Proving the ground-state spin of a ligand-bridged pair of spin-3/2 ions, with an extra electron as the crystal field varies

The cluster has seven orbitals and nine electrons, with model parameters in eV:
- ions A and B: orbitals d₁, d₂ and d₃ at ε = −16; U = 8, J = 1
- ligand L: orbital p at ε = 0; no interaction
Each atom has Σ εᵢnᵢ + U Σ nᵢ↑nᵢ↓, plus Kanamori's (U − 5J/2)nᵢnⱼ − 2J Sᵢ·Sⱼ + J(c†ᵢ↑c†ᵢ↓cⱼ↓cⱼ↑ + h.c.) for each pair of its orbitals. The hopping −t Σσ (c†ᵢσ cⱼσ + h.c.) has t = 1.2 for A(d₁)–L(p) and B(d₁)–L(p).

Let H(λ) be this Hamiltonian with λ eV added to the levels of A(d₃) and B(d₃). E(S) is the finite model's lowest energy with nine electrons and total spin S. Which spin is lowest at each point of 1.5 ≤ λ ≤ 5?

Lower bounds are rounded down, intervals where the spin is proved are rounded inwards, and those that contain a crossing outwards. Percentages come from the printed intervals.

Values on a grid prove nothing in between, but each E is a minimum of functions linear in λ, and so is concave. It therefore lies above the chord through any two lower bounds, between their points, and below the straight line ⟨H(λ)⟩ of any one trial state, whose slope is that state's occupation of the raised orbitals. The lower bounds below come from verified Cholesky factorizations (the numbers of multiplets are 490 for S = 1/2, 224 for S = 3/2 and 21 for S = 5/2; 0.5 s in all), and the lines from the lowest state at each point, rounded upwards.

λ | E(1/2) ≥ | line above E(1/2) | E(3/2) ≥ | line above E(3/2) | E(5/2) ≥ | line above E(5/2)
1.5 | −59.5357 | −62.5356 + 2.0001λ | −59.5444 | −62.5443 + 2.0001λ | −59.6230 | −62.6229 + 2.0001λ
2.5 | −57.5357 | −62.5356 + 2.0001λ | −57.5444 | −62.5443 + 2.0001λ | −57.6230 | −62.6229 + 2.0001λ
2.85 | −56.8357 | −62.5356 + 2.0001λ | −56.8534 | −59.9298 + 1.0795λ | −56.9230 | −62.6229 + 2.0001λ
3 | −56.5357 | −62.5356 + 2.0001λ | −56.6919 | −59.9118 + 1.0734λ | −56.6230 | −62.6229 + 2.0001λ
3.4 | −56.1704 | −56.5175 + 0.1022λ | −56.2654 | −59.8692 + 1.06λ | −55.8230 | −62.6229 + 2.0001λ
3.5 | −56.1604 | −56.5007 + 0.0973λ | −56.1596 | −59.8596 + 1.0572λ | −55.6230 | −62.6229 + 2.0001λ
5 | −56.0535 | −56.3142 + 0.0522λ | −54.5963 | −59.7515 + 1.0311λ | −52.6230 | −62.6229 + 2.0001λ

The lines above E(1/2) from λ = 3.5 and 5 meet at λ ≈ 4.1353, at a height of −56.0983. The nearest rival chord, under E(3/2), is at −55.4975 there and clears both ends too, so S = 1/2 on that whole interval. Between λ = 2.85 and 3, the chord under E(3/2) minus the line −62.6229 + 2.0001λ above E(5/2) goes from 0.069215 to −0.0693, which gives S = 5/2 from 2.85 up to 2.92495. Between λ = 3.4 and 3.5, the chord under E(1/2) minus the line −59.8692 + 1.06λ above E(3/2) goes from 0.0948 to −0.0012, which gives S = 3/2 from 3.4 up to 3.498. Between λ = 5 and 3.5, the chord under E(3/2) minus the line −56.3142 + 0.0522λ above E(1/2) goes from 1.4569 to −0.0281, which gives S = 1/2 from 5 down to 3.529. The points were chosen one at a time, each near the middle of a long stretch that was still open. Using every interval's chords and the lines from its two ends, they decide this much:

point added | proved | share of the range left open
1.5 and 5 | S = 5/2 on (1.5, 1.58); S = 1/2 on (3.93, 5) | 67%
3 | S = 5/2 on (1.5, 2.29); S = 3/2 on (2.93, 3.18); S = 1/2 on (3.54, 5) | 29%
2.5 | S = 5/2 on (1.5, 2.76); S = 3/2 on (2.93, 3.18); S = 1/2 on (3.54, 5) | 15%
3.4 | S = 5/2 on (1.5, 2.76); S = 3/2 on (2.93, 3.49); S = 1/2 on (3.51, 5) | 5.4%
2.85 | S = 5/2 on (1.5, 2.9249); S = 3/2 on (2.9259, 3.496); S = 1/2 on (3.5014, 5) | 0.18%
3.5 | S = 5/2 on (1.5, 2.92495); S = 3/2 on (2.92581, 3.49895); S = 1/2 on (3.49943, 5) | 0.038%

The sextet and the quartet cross somewhere in 2.92495 ≤ λ ≤ 2.92581. At λ = 3 their lines' slopes are 2.0001 and 1.0734, so raising λ favours the quartet. The quartet and the doublet cross somewhere in 3.49895 ≤ λ ≤ 3.49943. At λ = 3.5 their lines' slopes are 1.0572 and 0.0973, so raising λ favours the doublet.